Exactly solvable pieces for the spin-1/2 Heisenberg model on the J₁–J₂–J₃ triangular lattice, J = (1, 1/4, 1/2)

Spins 1/2 sit on the infinite J₁–J₂–J₃ triangular lattice. Its 2D cell has one site (A), and A(1,0) is A shifted by (1,0) cells. Each cell's nine bonds form three symmetry classes:
class 1, J₁ = 1: A–A(1,0), A–A(0,1), A–A(1,−1) (first neighbours, making a connected net)
class 2, J₂ = 1/4: A–A(1,1), A–A(2,−1), A–A(1,−2) (second neighbours, making separate nets)
class 3, J₃ = 1/2: A–A(2,0), A–A(0,2), A–A(2,−2) (third neighbours, making separate nets)
H = Σ J Sᵢ·Sⱼ counts each bond once, with ħ = 1. Bound the ground-state energy per site, e.

Decimal bounds are rounded outwards (lower ones down, upper ones up). Gaps and percentages come from the printed numbers.

Let cₖ be the mean of ⟨S·S⟩ over class k. The classes have 3, 3 and 3 bonds per site, so e = 3c₁ + (3/4)c₂ + (3/2)c₃. An operator inequality on a small piece, averaged over its symmetry copies, constrains c₁, c₂ and c₃ in any state. Minimizing e under such constraints gives a lower bound. A piece's sites are numbered as listed, and a sum of spins shares its letter with its quantum number.

Single bonds allow −3/4 ≤ c₁, c₂, c₃ ≤ 1/4, so e ≥ −63/16, with the optimum c = (−3/4, −3/4, −3/4).

Stars.
(a) On the six-arm star {A, A(1,0), A(−1,0), A(0,1), A(0,−1), A(1,−1), A(−1,1)}, K = S₂+…+S₇ and T = S₁+K give S₁·K = (1/2)T(T+1) − (1/2)K(K+1) − 3/8, with minimum −2 at (K, T) = (3, 5/2) (next −3/2 at (2, 3/2), then −1 at (1, 1/2)). Its six bonds of class 1 give 6c₁ ≥ −2, which the last optimum's −9/2 violates.
(b) On the twelve-arm star {A, A(1,0), A(−1,0), A(0,1), A(0,−1), A(2,0), A(−2,0), A(1,−1), A(−1,1), A(0,2), A(0,−2), A(2,−2), A(−2,2)}, K = S₂+…+S₁₃ and T = S₁+K give S₁·K = (1/2)T(T+1) − (1/2)K(K+1) − 3/8, with minimum −7/2 at (K, T) = (6, 11/2) (next −3 at (5, 9/2), then −5/2 at (4, 7/2)). Its six class-1 and six class-3 bonds give 6c₁ + 6c₃ ≥ −7/2, which the last optimum's −9 violates.
(c) The twelve-arm star {A, A(1,0), A(−1,0), A(0,1), A(0,−1), A(1,1), A(1,−1), A(−1,1), A(−1,−1), A(2,−1), A(−2,1), A(1,−2), A(−1,2)} has the levels of (b). Its six class-1 and six class-2 bonds give 6c₁ + 6c₂ ≥ −7/2, which the last optimum's −9 violates.
By (a), (b) and (c), e = (1/8)(6c₁) + (1/4)(6c₁ + 6c₃) + (1/8)(6c₁ + 6c₂) ≥ −1/4 − 7/8 − 7/16 = −25/16, now at c = (−1/3, −1/4, −1/4).

Simplices.
(d) On the triangle {A, A(2,0), A(0,2)}, T = S₁+S₂+S₃ gives S₁·S₂ + S₁·S₃ + S₂·S₃ = (1/2)T(T+1) − 9/8, with minimum −3/4 at T = 1/2 (next 3/4 at 3/2). Its three bonds of class 3 give 3c₃ ≥ −3/4, which the last optimum's −3/4 just meets.
(e) The triangle {A, A(1,0), A(0,1)} has the levels of (d). Its three bonds of class 1 give 3c₁ ≥ −3/4, which the last optimum's −1 violates.
(f) On the 5-site simplex {A, A(1,0), A(−1,0), A(0,−1), A(1,−2)}, T = S₁+…+S₅ gives (the sum of all pairs' products among S₁, S₂, S₃, S₄, S₅) = (1/2)T(T+1) − 15/8, with minimum −3/2 at T = 1/2 (next 0 at 3/2, then 5/2 at 5/2). Its bonds 1–2, 1–3, 1–4, 3–4, 4–5 (class 1), 1–5, 2–4 (class 2) and 2–3, 2–5, 3–5 (class 3) give 5c₁ + 2c₂ + 3c₃ ≥ −3/2, which the last optimum's −35/12 violates.
By (d), (e) and (f), e = (1/8)(3c₃) + (3/8)(3c₁) + (3/8)(5c₁ + 2c₂ + 3c₃) ≥ −3/32 − 9/32 − 9/16 = −15/16, now at c = (−1/4, 1/4, −1/4).

Complete multipartite pieces gain nothing, as c = (−1/4, 1/4, −1/4) still satisfies all 110 inequalities kept for these pieces, which aren't listed here.

Pieces with weighted inner bonds.
(g) On the three-triangle windmill {A, A(2,0), A(0,2), A(−2,0), A(−2,2), A(0,−2), A(2,−2)}, K = S₂+S₃, L = S₄+S₅, M = S₆+S₇, N = K+L+M and T = S₁+N give 2S₁·N + S₆·S₇ + S₄·S₅ + S₂·S₃ = T(T+1) − N(N+1) + (1/2)M(M+1) + (1/2)L(L+1) + (1/2)K(K+1) − 3, with minimum −13/4 at (K, L, M, N, T) = (0, 0, 1, 1, 1/2), (0, 1, 1, 2, 3/2) and (1, 1, 1, 3, 5/2) (next −9/4), up to swapping like groups of sites. Its nine bonds of class 3, counted with their weights, give 15c₃ ≥ −13/4, which the last optimum's −15/4 violates.
(h) On the 7-site simplex {A, A(1,0), A(−1,0), A(0,1), A(0,−1), A(1,−1), A(−1,1)}, K = S₂+…+S₇ and T = S₁+K give 4S₁·K + (the sum of all pairs' products among S₂, S₃, S₄, S₅, S₆, S₇) = 2T(T+1) − (3/2)K(K+1) − 15/4, with minimum −21/4 at (K, T) = (1, 1/2) and (2, 3/2) (next −17/4 at (3, 5/2), then −9/4 at (0, 1/2)). Its twelve class-1, six class-2 and three class-3 bonds, counted with their weights, give 30c₁ + 6c₂ + 3c₃ ≥ −21/4, which the last optimum's −27/4 violates.
(i) On the 9-site piece {A, A(1,0), A(−1,0), A(0,1), A(−1,1), A(−1,2), A(0,−1), A(1,−1), A(1,−2)}, K = S₁+S₂+S₃, L = S₄+S₅+S₆, M = S₇+S₈+S₉, N = L+M and T = K+N give 3K·N + S₇·S₈ + S₇·S₉ + S₈·S₉ + S₄·S₅ + S₄·S₆ + S₅·S₆ + 8(S₁·S₂ + S₁·S₃ + S₂·S₃) = (3/2)T(T+1) − (3/2)N(N+1) + (1/2)M(M+1) + (1/2)L(L+1) + (5/2)K(K+1) − 45/4, with minimum −21/2 at (K, L, M, N, T) = (1/2, 1/2, 1/2, 1, 1/2), (1/2, 1/2, 3/2, 2, 3/2), (1/2, 3/2, 3/2, 3, 5/2) and (3/2, 3/2, 3/2, 3, 3/2) (next −9 at (1/2, 1/2, 3/2, 1, 1/2) and (1/2, 3/2, 3/2, 2, 3/2)), up to swapping like groups of sites. Its 16 class-1, six class-2 and five class-3 bonds, counted with their weights, give 46c₁ + 18c₂ + 20c₃ ≥ −21/2, which the last optimum's −12 violates.
By (g), (h) and (i), e = (1/16)(15c₃) + (13/176)(30c₁ + 6c₂ + 3c₃) + (3/176)(46c₁ + 18c₂ + 20c₃) ≥ −13/64 − 273/704 − 63/352 = −271/352, now at c = (−229/1320, 133/1320, −13/60).

Trial states give upper bounds.
Point the spins in a plane, and turn them by 120° and 240° per cell along the two axes. Then c₁ = (1/4)cos 120°, c₂ = (1/4)cos 0° and c₃ = (1/4)cos 120°, so e ≤ −3/8 = −0.375.
Or isolate the tetrahedron {A, A(1,0), A(0,1), A(1,−1)}, repeated by (2,−2) and (1,1). Rotation-averaged ground states make all other bonds vanish. On {A, A(1,0), A(0,1), A(1,−1)}, K = S₃+S₄ and T = S₁+S₂+K give S₁·S₂ + S₁·K + S₂·K + (1/4)S₃·S₄ = (1/2)T(T+1) − (3/8)K(K+1) − 15/16, with minimum −27/16 at (K, T) = (1, 0). So e ≤ (−27/16)/4 = −27/64 < −0.4218.

Each row keeps the pieces above it, except in the last column. Gaps run from the exact fractions above to the −27/64 of the product of pieces, relative to its magnitude.
pieces added | inequalities kept for these pieces (the strongest for each left side) | e ≥ | gap | e ≥ from these and single bonds
single bonds | 6 | −3.9375 | 833% | −3.9375
stars | 7 | −1.5625 | 270% | −1.5625
simplices | 19 | −0.9375 | 122% | −0.9375
complete multipartite pieces | 110 | −0.9375 | 122% | −0.9375
pieces with weighted inner bonds | 4062 | −0.7699 | 82% | −0.7699
The last column also rests on:
  5c₁ + c₂ + 3c₃ ≥ −7/4, from equal weights on the triangular bipyramid {A, A(0,1), A(2,0), A(1,0), A(0,2)}
  11c₁ + 4c₂ + 4c₃ ≥ −11/4, from equal weights on the complete multipartite graph of 1 + 1 + 1 + 2 + 2 sites {A, A(0,1), A(1,−1), A(1,0), A(0,−1), A(−1,0), A(2,−1)}
  for complete multipartite pieces, e = (3/52)(−c₂) + (9/26)(5c₁ + c₂ + 3c₃) + (3/26)(11c₁ + 4c₂ + 4c₃) ≥ −3/208 − 63/104 − 33/104 = −15/16
Of the inequalities kept in all rows together, 4187 aren't printed above, as no bound in the table needs them.

So −0.7699 ≤ e ≤ −0.4218. The product of pieces, with c = (−7/48, 1/48, 0), leaves slack 13/4 in (g), 1 in (h) and 25/6 in (i). Multiplied by 1/16, 13/176 and 3/176, that is 58.4%, 21.2% and 20.4% of the gap of 245/704. With e ≤ −27/64, single bonds and the lettered inequalities force −0.231 ≤ c₁ ≤ 0.148; c₂ ≥ −0.721; −0.217 ≤ c₃ ≤ 0.148.

Varying J₂ alone also uses:
  12c₁ + 6c₂ + 3c₃ ≥ −9/4, from equal weights on the 7-site simplex {A, A(1,0), A(−1,0), A(0,1), A(0,−1), A(1,−1), A(−1,1)}
  9c₁ + 2c₃ ≥ −9/4, from weights 3 (1–2) and 1 (1–3, 1–4, 1–5, 1–6, 2–3, 2–4, 2–5, 2–6) on the 6-site piece {A, A(1,0), A(−1,0), A(0,1), A(2,0), A(1,−1)}
  15c₂ ≥ −13/4, from weights 2 (1–2, 1–3, 1–4, 1–5, 1–6, 1–7) and 1 (2–3, 4–5, 6–7) on the three-triangle windmill {A, A(1,1), A(2,−1), A(−1,−1), A(1,−2), A(−2,1), A(−1,2)}
  12c₁ + 12c₂ + 26c₃ ≥ −17/2, from weights 6 (1–2), 3 (1–3, 1–4, 1–5, 1–6, 1–7, 1–8, 2–3, 2–4, 2–5, 2–6, 2–7, 2–8) and 2 (3–4, 3–5, 6–7, 6–8) on the 8-site piece {A, A(1,0), A(−1,0), A(1,−2), A(−1,2), A(2,0), A(0,2), A(2,−2)}
  109c₁ + 50c₂ + 34c₃ ≥ −87/4, from weights 10 (4–5, 4–6, 4–7, 4–8, 5–6, 5–7, 5–8, 6–7, 6–8, 7–8), 6 (1–4, 1–5, 1–6, 1–7, 1–8, 2–4, 2–5, 2–6, 2–7, 2–8, 3–4, 3–5, 3–6, 3–7, 3–8) and 3 (2–3) on the 8-site piece {A(−1,3), A, A(1,0), A(0,1), A(1,1), A(−1,1), A(0,2), A(−1,2)}
The bound is then a broken line:
J₂ | optimal c | e ≥
0 to 1/5 | (−109/540, 131/540, −13/60) | −67/72 + (131/180)J₂
1/5 to 9/23 | (−229/1320, 133/1320, −13/60) | −93/110 + (133/440)J₂
9/23 to 50/109 | (−1483/10140, 79/2535, −13/60) | −5163/6760 + (79/845)J₂
50/109 to 1/2 | (−7/60, −1/30, −13/60) | −27/40 − (1/10)J₂
1/2 to 13/23 | (−1/36, −19/90, −13/60) | −49/120 − (19/30)J₂
13/23 to 2 | (−7/276, −13/60, −99/460) | −367/920 − (13/20)J₂